Energy bounds for the spin-½ XX chain with bonds from the substitution A → AB, B → AAAA

An infinite chain has spins Sₙ of length ½ (ħ = 1). A bond of type A adds SˣₙSˣₙ₊₁ + SʸₙSʸₙ₊₁ to H, and one of type B adds 0.75 (SˣₙSˣₙ₊₁ + SʸₙSʸₙ₊₁). The letters are those of the infinite word that A → AB, B → AAAA generates. Bound the ground-state energy per site, e.

Bounds are rounded outwards (lower ones down, upper ones up). Gaps come from the printed bounds.

The word begins ABAAAAABABABABABAAAAABAA. The letter counts transform by [[1, 4], [1, 0]], with leading eigenvalue (1 + √17)/2, so A and B have frequencies (7 − √17)/4 and (−3 + √17)/4. Counting longer words in the substituted ones gives theirs likewise. Share each term equally among the windows of three spins that hold it. H is the sum of the windows' operators, so e is at least the mean of their lowest levels.

bonds | frequency | operator | lowest level
AA | (5 − √17)/2 | 0.5 (Sˣ₁Sˣ₂ + Sʸ₁Sʸ₂) + 0.5 (Sˣ₂Sˣ₃ + Sʸ₂Sʸ₃) | −√2/4 ≈ −0.35355
AB | (−3 + √17)/4 | 0.5 (Sˣ₁Sˣ₂ + Sʸ₁Sʸ₂) + 0.375 (Sˣ₂Sˣ₃ + Sʸ₂Sʸ₃) | −0.3125
BA | (−3 + √17)/4 | 0.375 (Sˣ₁Sˣ₂ + Sʸ₁Sʸ₂) + 0.5 (Sˣ₂Sˣ₃ + Sʸ₂Sʸ₃) | −0.3125

So e ≥ −0.3305.

On five spins equal shares give −0.3196. Shares may depend on the word, if they still add up along the chain. These optimized and rounded ones do better:

bonds | frequency | operator | lowest level
AAAA | (5 − √17)/4 | 0.15 (Sˣ₁Sˣ₂ + Sʸ₁Sʸ₂) + 0.35 (Sˣ₂Sˣ₃ + Sʸ₂Sʸ₃) + 0.35 (Sˣ₃Sˣ₄ + Sʸ₃Sʸ₄) + 0.15 (Sˣ₄Sˣ₅ + Sʸ₄Sʸ₅) | −(3 + √107)/40 ≈ −0.3336
AAAB | (5 − √17)/8 | 0.15 (Sˣ₁Sˣ₂ + Sʸ₁Sʸ₂) + 0.35 (Sˣ₂Sˣ₃ + Sʸ₂Sʸ₃) + 0.4 (Sˣ₃Sˣ₄ + Sʸ₃Sʸ₄) + 0.15 (Sˣ₄Sˣ₅ + Sʸ₄Sʸ₅) | −(3 + √122)/40 ≈ −0.3511
AABA | (5 − √17)/8 | 0.15 (Sˣ₁Sˣ₂ + Sʸ₁Sʸ₂) + 0.3 (Sˣ₂Sˣ₃ + Sʸ₂Sʸ₃) + 0.25 (Sˣ₃Sˣ₄ + Sʸ₃Sʸ₄) + 0.15 (Sˣ₄Sˣ₅ + Sʸ₄Sʸ₅) | −(3 + √70)/40 ≈ −0.2842
ABAA | (5 − √17)/8 | 0.15 (Sˣ₁Sˣ₂ + Sʸ₁Sʸ₂) + 0.2 (Sˣ₂Sˣ₃ + Sʸ₂Sʸ₃) + 0.3 (Sˣ₃Sˣ₄ + Sʸ₃Sʸ₄) + 0.15 (Sˣ₄Sˣ₅ + Sʸ₄Sʸ₅) | −(3 + √61)/40 ≈ −0.2703
ABAB | (−11 + 3√17)/8 | 0.15 (Sˣ₁Sˣ₂ + Sʸ₁Sʸ₂) + 0.2 (Sˣ₂Sˣ₃ + Sʸ₂Sʸ₃) + 0.35 (Sˣ₃Sˣ₄ + Sʸ₃Sʸ₄) + 0.15 (Sˣ₄Sˣ₅ + Sʸ₄Sʸ₅) | −(3 + √74)/40 ≈ −0.2901
BAAA | (5 − √17)/8 | 0.15 (Sˣ₁Sˣ₂ + Sʸ₁Sʸ₂) + 0.4 (Sˣ₂Sˣ₃ + Sʸ₂Sʸ₃) + 0.35 (Sˣ₃Sˣ₄ + Sʸ₃Sʸ₄) + 0.15 (Sˣ₄Sˣ₅ + Sʸ₄Sʸ₅) | −(3 + √122)/40 ≈ −0.3511
BABA | (−11 + 3√17)/8 | 0.15 (Sˣ₁Sˣ₂ + Sʸ₁Sʸ₂) + 0.35 (Sˣ₂Sˣ₃ + Sʸ₂Sʸ₃) + 0.25 (Sˣ₃Sˣ₄ + Sʸ₃Sʸ₄) + 0.15 (Sˣ₄Sˣ₅ + Sʸ₄Sʸ₅) | −(3 + √83)/40 ≈ −0.3028

So e ≥ −0.3124.

From above, cut the chain into blocks in symmetrized ground states, so that cut bonds average to zero. For example, open blocks have ground energies −0.500 for A, −0.375 for B, −1.118 for AAA, −1.008 for AAB, −1.068 for ABA and −0.901 for BAB. Optimized cuts give e ≤ −0.24999 for blocks of up to 2 spins, −0.272 for 4, −0.283 for 6, −0.286 for 8, −0.289 for 10, −0.291 for 12 and −0.293 for 14. With up to six, the main blocks are AAAAA (54% of the spins), ABABA (30%) and ABAAA (8%). After 7 substitutions A and B become blocks of 622 and 984 spins that tile the chain with the frequencies of A and B. On them, matrix-product states of bond dimension 16 have energies of at most −185.96 and −295.77, so the mean energy over the mean length gives e ≤ −0.299.

In the optimized lower bounds below, each window may pass to the next any operator on their common spins, which can beat the shares printed above. A gap is the distance to −0.299, as a fraction of |e| ≈ 0.299.

spins | words | equal shares | gap | optimized | gap | time
3 | 3 | −0.3305 | 11% | −0.3305 | 11% | 0.09 s
4 | 5 | −0.348 | 16% | −0.3303 | 10% | 0.3 s
5 | 7 | −0.3196 | 6.9% | −0.312 | 4.3% | 0.6 s
6 | 10 | −0.327 | 9.4% | −0.312 | 4.3% | 2 s

Hence −0.312 ≤ e ≤ −0.299. The lower bound comes from the optimized windows of five spins in this table, by a separate certificate that is not printed.